Lower bounds from smaller clusters, for charges (−2, +2, +2, −1, −1) of masses (5, 1.5, 1, 1, 1)

Five point charges move in continuous three-dimensional space, with H = Σ pᵢ²/2mᵢ + Σᵢ<ⱼ qᵢqⱼ/rᵢⱼ and ħ = 1. Particles 1 to 5 have charges −2, +2, +2, −1, −1 and masses 5, 1.5, 1, 1, 1. E is the bottom of the spectrum, at zero total momentum, with identical particles symmetric in space. Labels such as 12 name groups of particles. Bound E by splitting H.

Bounds are rounded outwards (lower ones down, upper ones up). Gaps, and percentages of them, come from the printed numbers.

If H is split into pieces, E is at least the sum of their ground energies. An attraction −g/r with kinetic energy νk²/2, where the momentum k is conjugate to the separation, has the ground energy −g²/(2ν). An isolated pair has ν = 1/mᵢ + 1/mⱼ:
attracting pairs | g | ν | energy alone
12 | 4 | 13/15 | −9.231
13 | 4 | 1.2 | −20/3
24, 25 | 2 | 5/3 | −1.2
34, 35 | 2 | 2 | −1

Drop the repulsions (14, 15, 23, 45) and divide each particle's kinetic energy equally among its attractions. Rounded down, the pairs get ν₁₂ = 0.3222; ν₁₃ = 13/30; ν₂₄ = ν₂₅ = 13/18; ν₃₄ = ν₃₅ = 5/6, so E ≥ −½[16/0.3222 + 16/(13/30) + 2 × 4/(13/18) + 2 × 4/(5/6)] ≥ −53.630. Better, particle 1 gives all to 12; 2 gives all to 12; 3 gives all to 13; 4 gives 0.5 to 24 and 0.5 to 34; 5 gives 0.5 to 25 and 0.5 to 35. Then ν₁₂ = 13/15; ν₁₃ = 1; ν₂₄ = ν₂₅ = ν₃₄ = ν₃₅ = 0.5, and E ≥ −½[16/(13/15) + 16/1 + 4 × 4/0.5] ≥ −33.231.

At zero total momentum p₁ can be eliminated, and any combination Σcₙpₙ with cⱼ − cᵢ = 1 (and c₁ = 0) is conjugate to the separation of i and j. A semidefinite program picks
k₁₂ = p₂ + 0.163p₃ + 0.328p₄ + 0.328p₅, ν₁₂ = 0.81
k₁₃ = 0.098p₂ + p₃ + 0.266p₄ + 0.266p₅, ν₁₃ = 1.045
k₂₄ = −0.163p₂ + 0.068p₃ + 0.837p₄ + 0.028p₅, ν₂₄ = 0.821
k₂₅ = −0.163p₂ + 0.068p₃ + 0.028p₄ + 0.837p₅, ν₂₅ = 0.821
k₃₄ = 0.036p₂ − 0.269p₃ + 0.731p₄, ν₃₄ = 0.864
k₃₅ = 0.036p₂ − 0.269p₃ + 0.731p₅, ν₃₅ = 0.864
To three decimals, Σνk² is 0.866p₂² + 1.199p₃² + 1.199p₄² + 1.199p₅² + 0.399p₂·p₃ + 0.4p₂·p₄ + 0.4p₂·p₅ + 0.399p₃·p₄ + 0.399p₃·p₅ + 0.399p₄·p₅, and twice the kinetic energy is 0.867p₂² + 1.2p₃² + 1.2p₄² + 1.2p₅² + 0.4p₂·p₃ + 0.4p₂·p₄ + 0.4p₂·p₅ + 0.4p₃·p₄ + 0.4p₃·p₅ + 0.4p₄·p₅. Unrounded, the latter minus the former is positive semidefinite. So E ≥ −½[16/0.81 + 16/1.045 + 2 × 4/0.821 + 2 × 4/0.864] ≥ −27.034.

A triple can also keep part of a repulsion. Each takes a positive part of the kinetic form, which fixes its three ν (rounded here, with their shares of the isolated values; the rest of each is spent in triples that lack that pair). Its energy is at least inf (hφ)/φ for its Hamiltonian h and any φ > 0 (Barta). Here log φ is a polynomial of 255 terms in compactified distances, and Bernstein expansions verify the infimum. With optimized shares:
123: potential −2.56/r₁₂ − 3.28/r₁₃ + 3.2/r₂₃, with ν₁₂ = 0.5260 (61%), ν₁₃ = 0.8562 (71%), ν₂₃ = 0.8550 (51%). Its pair 13 alone would have −6.283, and the triple is above −6.3479.
124 (and likewise 125): potential −0.72/r₁₂ − 1.56/r₂₄ + 1.42/r₁₄, with ν₁₂ = 0.1688 (19%), ν₂₄ = 0.7545 (45%), ν₁₄ = 0.2379 (20%). Its pair 24 alone would have −1.613, and the triple is above −1.6320.
134 (and likewise 135): potential −0.36/r₁₃ − 0.64/r₃₄ + 0.58/r₁₄, with ν₁₃ = 0.1390 (12%), ν₃₄ = 0.3999 (20%), ν₁₄ = 0.0763 (6.4%). Its pair 34 alone would have −0.5121, and the triple is above −0.5176.
345: potential −0.88/r₃₄ − 0.88/r₃₅ + 1/r₄₅, with ν₃₄ = 0.5329 (27%), ν₃₅ = 0.5329 (27%), ν₄₅ = 0.1209 (6.0%). Its pair 34 alone would have −0.7266, and the triple is above −0.7345.
234 (and likewise 235): potential −0.44/r₂₄ − 0.48/r₃₄ + 0.4/r₂₃, with ν₂₄ = 0.3798 (23%), ν₃₄ = 0.4189 (21%), ν₂₃ = 0.0010 (0.060%). Its pair 34 alone would have −0.2750, and the triple is above −0.3572.
No attraction goes to 245. So E ≥ −6.3479 − 2 × 1.6320 − 2 × 0.5176 − 0.7345 − 2 × 0.3572 ≥ −12.096.

From above, 300 correlated Gaussians give E ≤ −10.716, in ball arithmetic. Relative to that energy:
pieces | E ≥ | gap | seconds
pairs, equal shares | −53.630 | 400% | –
pairs, tuned shares | −33.231 | 210% | –
pairs, mixed momenta | −27.034 | 152% | 0.02
triples | −12.096 | 13% | 110
Thus −12.096 ≤ E ≤ −10.716, from the row for triples. Triples close 92% of the gap that pairs leave.

The rest is uncertified. The triples' own trial energies add up to −11.962, so up to about 9.7% of their gap comes from bounding them, and the rest from the splitting. With the repulsions dropped, the best triples would give about −26.4. In the Gaussian state the repulsion is 2.07 (14, 15), 2.55 (23) and 0.538 (45), or 32% of the pairs' gap of 16.318. Each triple's mean in that state exceeds its bound. The last column is the loss, relative to |E|, of the best splitting without that triple and its copies.
triple | mean | excess, over all copies | loss without it
123 | −6.0668 | 0.2811 | 47%
124 (×2) | −1.4829 | 0.2982 | 19%
134 (×2) | −0.3273 | 0.3806 | 7.7%
345 | −0.5852 | 0.1493 | 3.6%
234 (×2) | −0.2220 | 0.2704 | 6.1%

The relaxations' optimal ⟨1/r⟩, beside the Gaussian state's:
pairs | coupling | pairs' optimum | triples' optimum | Gaussians
12 | −4 | 4.94 | 3.3 | 4.50
13 | −4 | 3.83 | 1.9 | 0.753
14, 15 | +2 | dropped | 0.55 | 0.517
23 | +4 | dropped | 0.64 | 0.638
24, 25 | −2 | 2.44 | 1.1 | 0.522
34, 35 | −2 | 2.31 | 1.0 | 0.875
45 | +1 | dropped | 0.36 | 0.538